Which solvable potential comes closest to a Coulomb, logarithmic and linear potential for charmonium?

In the continuum in three dimensions, H = −0.625∇² + V(r), in GeV and GeV⁻¹, for two quarks of mass 1.6, with V(r) = −0.25/r + 0.4 ln r + 0.1r. With n radial nodes, bound the levels (n = 1, ℓ = 0), (n = 0, ℓ = 2), (n = 1, ℓ = 1) and (n = 2, ℓ = 0) by pointwise comparison with solvable potentials. Errors, in brackets, are relative to the kinetic energy.

Bounds are rounded outwards (lower ones down, upper ones up). Errors and the gap come from the printed numbers.

Let U be V plus the centrifugal term. If U − W ≥ c everywhere, min–max puts each level above c plus W's level, and U − W ≤ c puts it below. Each c is proved in interval arithmetic, for rounded parameters. Only some of the forms tried are listed. On each side the last is the best, leaving aside any that barely improves on a simpler one. Errors are measured from the middle of the node count's interval.

For n = 1, ℓ = 0, U = −0.25/r + 0.4 ln r + 0.1r, and a validated node count gives 1.1825 < E < 1.1826, with a kinetic energy near 0.442.
- The Coulomb form, W = 0.625[s(s − 1)/r² − b/r], has the level 0.625[−b²/(2n + 2s)²]. With s = 1 and b = 3.11: W = −1.94375/r and U − W ≥ 1.2936, tightest at r ≈ 2.6. Adding 0.625[−(3.11/4)²] ≈ −0.3778 gives E ≥ 0.915 (61%).
- The Pöschl–Teller form, W = 0.625[α²s(s − 1)/sinh²(αr) − α²b(b + 1) sech²(αr)], has the level 0.625[−α²(b − s − 2n)²] if b > s + 2n. With α = 0.32, s = 0.76 and b = 4.6: W = −0.0116736/sinh²(0.32r) − 1.64864 sech²(0.32r) and U − W ≥ 1.3302, tightest at r ≈ 0.52 and 4.4. Adding 0.625[−(0.32·1.84)²] ≈ −0.2167 gives E ≥ 1.113 (16%).
- From below, the search found no gain from moving s away from 1 in the Coulomb form.
- The oscillator form, W = 0.625[s(s − 1)/r² + b²r²], has the level 0.625[b(4n + 2s + 1)]. With s = 1 and b = 0.199: W = 0.024750625r² and U − W ≤ 0.498, tightest at r ≈ 4.2. Adding 0.625[0.199·7] ≈ 0.8706 gives E ≤ 1.369 (42%).
- The trigonometric Rosen–Morse form, W = 0.625[s(s − 1)α²/sin²(αr) − bα cot(αr)], has the level 0.625[−b²/(2n + 2s)² + α²(n + s)²] inside a wall at π/α. With α = 0.36, s = 1.37 and b = 2.31: W = 0.0410589/sin²(0.36r) − 0.51975 cot(0.36r) and U − W ≤ 0.931, tightest at r ≈ 0.71 and 4.8. Adding 0.625[0.8532² − (2.31/4.74)²] ≈ 0.3065 gives E ≤ 1.238 (13%).
- From above, the search found no gain from moving s away from 1 in the oscillator form.
The gap is 28%. This is how far the two best curves lie from U:
r | 0.5 | 1.4 | 4 | 5.3 | 6.7
probability inside r | 2% | 15% | 51% | 85% | 98%
Pöschl–Teller, below | 0.002 | 0.178 | 0.005 | 0.029 | 0.152
trigonometric Rosen–Morse, above | 0.083 | 0.069 | 0.012 | 0.009 | 0.211

For n = 0, ℓ = 2, U = −0.25/r + 0.4 ln r + 0.1r + 3.75/r², and a validated node count gives 1.31054 < E < 1.31055, with a kinetic energy near 0.436.
- Coulomb, with s = 3 and b = 4.92: W = 3.75/r² − 3.075/r and U − W ≥ 1.6568, tightest at r ≈ 3.7. Adding 0.625[−(4.92/6)²] ≈ −0.4203 gives E ≥ 1.236 (17%).
- Pöschl–Teller, with α = 0.17, s = 2.62 and b = 8.32: W = 0.076664475/sinh²(0.17r) − 1.4006096 sech²(0.17r) and U − W ≥ 1.89159, tightest at r ≈ 2.5 and 5.1. Adding 0.625[−(0.17·5.7)²] ≈ −0.58685 gives E ≥ 1.3047 (1.3%).
- Oscillator, with s = 3 and b = 0.201: W = 3.75/r² + 0.025250625r² and U − W ≤ 0.4892, tightest at r ≈ 4.2. Adding 0.625[0.201·7] ≈ 0.8794 gives E ≤ 1.369 (13%).
- Trigonometric Rosen–Morse, with α = 0.23, s = 3.66 and b = 5.26: W = 0.321883275/sin²(0.23r) − 0.756125 cot(0.23r) and U − W ≤ 1.19586, tightest at r ≈ 2.6 and 5.1. Adding 0.625[0.8418² − (5.26/7.32)²] ≈ 0.12017 gives E ≤ 1.3161 (1.3%).

For n = 1, ℓ = 1, U = −0.25/r + 0.4 ln r + 0.1r + 1.25/r², and a validated node count gives 1.4570 < E < 1.4571, with a kinetic energy near 0.474.
- Coulomb, with s = 2 and b = 4.94: W = 1.25/r² − 3.0875/r and U − W ≥ 1.6602, tightest at r ≈ 3.7. Adding 0.625[−(4.94/6)²] ≈ −0.4237 gives E ≥ 1.236 (47%).
- Pöschl–Teller, with α = 0.18, s = 1.65 and b = 8.36: W = 0.021718125/sinh²(0.18r) − 1.5845544 sech²(0.18r) and U − W ≥ 1.8845, tightest at r ≈ 1.5 and 6.0. Adding 0.625[−(0.18·4.71)²] ≈ −0.4492 gives E ≥ 1.435 (4.7%).
- Oscillator, with s = 2 and b = 0.17: W = 1.25/r² + 0.0180625r² and U − W ≤ 0.6431, tightest at r ≈ 5.2. Adding 0.625[0.17·9] ≈ 0.9563 gives E ≤ 1.600 (30%).
- Trigonometric Rosen–Morse, with α = 0.25, s = 2.6 and b = 4.29: W = 0.1625/sin²(0.25r) − 0.6703125 cot(0.25r) and U − W ≤ 1.194, tightest at r ≈ 1.6 and 6.0. Adding 0.625[0.9² − (4.29/7.2)²] ≈ 0.2844 gives E ≤ 1.479 (4.6%).

For n = 2, ℓ = 0, U = −0.25/r + 0.4 ln r + 0.1r, and a validated node count gives 1.5987 < E < 1.5988, with a kinetic energy near 0.514.
- Pöschl–Teller, with α = 0.23, s = 0.73 and b = 7.27: W = −0.00651661875/sinh²(0.23r) − 1.98781338125 sech²(0.23r) and U − W ≥ 1.7214, tightest at r ≈ 0.53 and 6.2. Adding 0.625[−(0.23·2.54)²] ≈ −0.2133 gives E ≥ 1.508 (18%).
- Oscillator, with s = 1 and b = 0.152: W = 0.01444r² and U − W ≤ 0.7552, tightest at r ≈ 6.0. Adding 0.625[0.152·11] ≈ 1.0450 gives E ≤ 1.801 (39%).
- Trigonometric Rosen–Morse, with α = 0.26, s = 1.65 and b = 3.41: W = 0.045313125/sin²(0.26r) − 0.554125 cot(0.26r) and U − W ≤ 1.2535, tightest at r ≈ 0.91 and 7.1. Adding 0.625[0.949² − (3.41/7.3)²] ≈ 0.4265 gives E ≤ 1.680 (16%).

By these comparisons, the step from (n = 1, ℓ = 0) up to (n = 0, ℓ = 2) is between 0.06 and 0.21, which proves their order.